Onsager's bound for 60 ions in a quartic trap

60 classical point ions move in three dimensions, each of charge q = 1. A pair at distance r has the energy qq′/r, and the trap gives each particle ρ⁴/4 − 2ρ²/2, where ρ is its distance from the centre. Enclose the lowest energy E₀.

Bounds are rounded outwards (lower ones down, upper ones up). Gaps come from the printed bounds.

Onsager's idea is to smear each charge over a ball of radius a. By Newton's theorem that can only lower the repulsions, and it adds the self-energy 3q²/(5a). The result is a charged fluid, whose energy is convex in its density, so it can't lie below the fluid's equilibrium.

Averaging over the ball takes ρ² to ρ² + (3/5)a² and ρ⁴ to ρ⁴ + 2a²ρ² + (3/7)a⁴. With a = 0.56 (the best in a scan by steps of 0.01), a ball in the well W = ρ⁴/4 − 2.3136ρ²/2 thus has the true trap energy minus 0.20713. In equilibrium Gauss's law puts the charge y = ρ²W′ = ρ⁵ − 2.3136ρ³ within ρ, so the fluid runs from ρ = 1.5211 to R = 2.48999, where y = 60. Its energy ∫ (y/ρ + W) dy is the rise of 0.694444ρ⁹ − 3.71829ρ⁷ + 4.81747ρ⁵ between them, which is 810.22 with the unrounded edges and coefficients. Correcting 60 trap energies, and removing 60 self-energies of 1.0714, gives E₀ ≥ 758.36. These other radii do worse:
a | coefficient of ρ²/2 | inner edge | outer edge | self-energy | lower bound
0.26 | −2.0676 | 1.438 | 2.465 | 2.3077 | 709.2
0.36 | −2.1296 | 1.459 | 2.471 | 1.6667 | 741.3
0.46 | −2.2116 | 1.487 | 2.479 | 1.3043 | 754.7
0.66 | −2.4356 | 1.561 | 2.503 | 0.9091 | 755.8
0.76 | −2.5776 | 1.605 | 2.518 | 0.7895 | 748.7
0.96 | −2.9216 | 1.709 | 2.554 | 0.625 | 724.5

The best of 300 numerical descents gives 758.36 ≤ E₀ ≤ 761.22. Its particles lie at these ρ:
fluid | crystal | 2a | median distance to the nearest particle
1.52–2.49 | 60 at 2.14–2.15 | 1.12 | 1.00

Overlapping balls account for 1.3% of the gap (uncertified, from unrounded values): 135 pairs within 1.12, the closest at 0.96. The rest is the smeared crystal's energy above the fluid's. Relative to the correlation energy, 93.45, by which the crystal undercuts the 854.67 of a fluid in the true trap, the gap is 3.1%.